The transverse-field Ising model on an 8-site fragment of the triangular lattice, at Γ = 3

With Pauli matrices on 8 sites, H = C − Γ Σ Xᵢ and C = Σ J ZᵢZⱼ over 13 bonds:
J = 1 on 1–3, 1–4, 2–6, 3–6, 4–8, 5–8, 6–7, 7–8
J = −1 on 2–3, 3–4, 3–7, 4–5, 4–7
Bound the lowest energy E₀.

Bounds are rounded outwards (lower ones down, upper ones up), and the values g(b) are rounded down before they are summed. Errors come from the printed bounds.

C is least, −13, in 2 configurations, such as {2,3,4,5,7} down. So −13 − 8×3 = −37 ≤ E₀ ≤ −24, the energy with every X = 1. Give each site half of its bonds' energy, of size at most ½Σ|J|. Xᵢ anticommutes with that, so E₀ ≥ −3×√(3² + 1²) − 2×√(3² + 1.5²) − √(3² + 2²) − 2×√(3² + 2.5²) ≥ −27.611.

No off-diagonal element is positive, so E₀ ≥ min Hψ/ψ over configurations, for any ψ > 0 (Barta). Take ψ = r^(C/2) with r = 0.834. If flipping site i raises C by 2bᵢ, then Hψ/ψ = Σ g(bᵢ) with g(b) = −b/2 − 3×0.834ᵇ, which is at least −3.711 at b = 5, −3.452 at 4, −3.241 at 3, −3.087 at 2, −3.002 at 1, −3 at 0, −3.098 at −1, −3.314 at −2, −3.672 at −3, −4.201 at −4, −4.936 at −5. The worst configuration at each value of C:
C | configurations | down spins of the worst | Hψ/ψ
−13 | 2 | {2,3,4,5,7} | 2g(5) + g(4) + 2g(3) + 3g(2) ≥ −26.617
−9 | 6 | {2,3,4,7} | g(5) + g(4) + 2g(3) + 2g(2) + g(1) + g(−2) ≥ −26.135
−7 | 8 | {1,6} | g(5) + 2g(3) + 3g(2) + g(0) + g(−3) ≥ −26.126
−5 | 16 | {2,3,4,5} | 2g(3) + 3g(2) + 2g(1) + g(−4) ≥ −25.948
−3 | 40 | {2,3,5,7} | 2g(3) + 2g(2) + g(1) + 2g(0) + g(−5) ≥ −26.594
−1 | 40 | {2,3,4} | g(3) + 2g(2) + 2g(1) + g(−1) + g(−2) + g(−4) ≥ −26.032
1 | 56 | {2,4,7} | g(2) + 3g(1) + 2g(0) + g(−2) + g(−5) ≥ −26.343
3 | 62 | {1,3,6} | 2g(1) + 4g(0) + g(−3) + g(−5) ≥ −26.612
5 | 24 | {1,3} | g(1) + 2g(0) + g(−1) + 2g(−2) + 2g(−3) ≥ −26.072
7 | 2 | {1,3,4} | 4g(−1) + 3g(−2) + g(−4) ≥ −26.535
So Barta's bound is E₀ ≥ −26.617.

The eigenvector certifies −25.47900 ≤ E₀ ≤ −25.47899. It has mean X ≈ 0.91, and weight ≈ 0.092 on the 2 minima of C. Optimized Barta and Rayleigh bounds, with sizes counted after symmetry, and errors from that upper end relative to the 1.47899 that it gains below −24:
  log ψ ∝ C (1 parameter): −26.612 (77%) and −25.434 (3.0%)
  a weight per bond (7 parameters): −26.519 (70%) and −25.437 (2.8%)
  + ZᵢZⱼ at distance 2 (14 parameters): −25.897 (28%) and −25.4761 (0.20%)
  + all ZᵢZⱼ (16 parameters): −25.708 (15%) and −25.4770 (0.13%)
  + any function of each bᵢ (22 parameters): −25.534 (3.7%) and −25.47886 (<0.01%)
Minimizing ⟨H⟩ subject only to ⟨O†O⟩ ≥ 0 needs no enumeration. It gives −25.599 (8.1%; 53 moments) with O spanned by 1 and single Paulis, −25.599 (8.1%; 114 moments) with bond ZZ too and −25.47985 (0.058%; 646 moments, 0.3 s) with all bond strings.

The two simple lower bounds at other fields, each retuned:
Γ | anticommutation ≥ | r | Barta ≥ | E₀ ≤
0.25 | −13.18 | 0.49 | −13.27 | −13.08
1 | −15.47 | 0.657 | −15.30 | −14.40
10 | −81.19 | 0.9494 | −80.73 | −80.35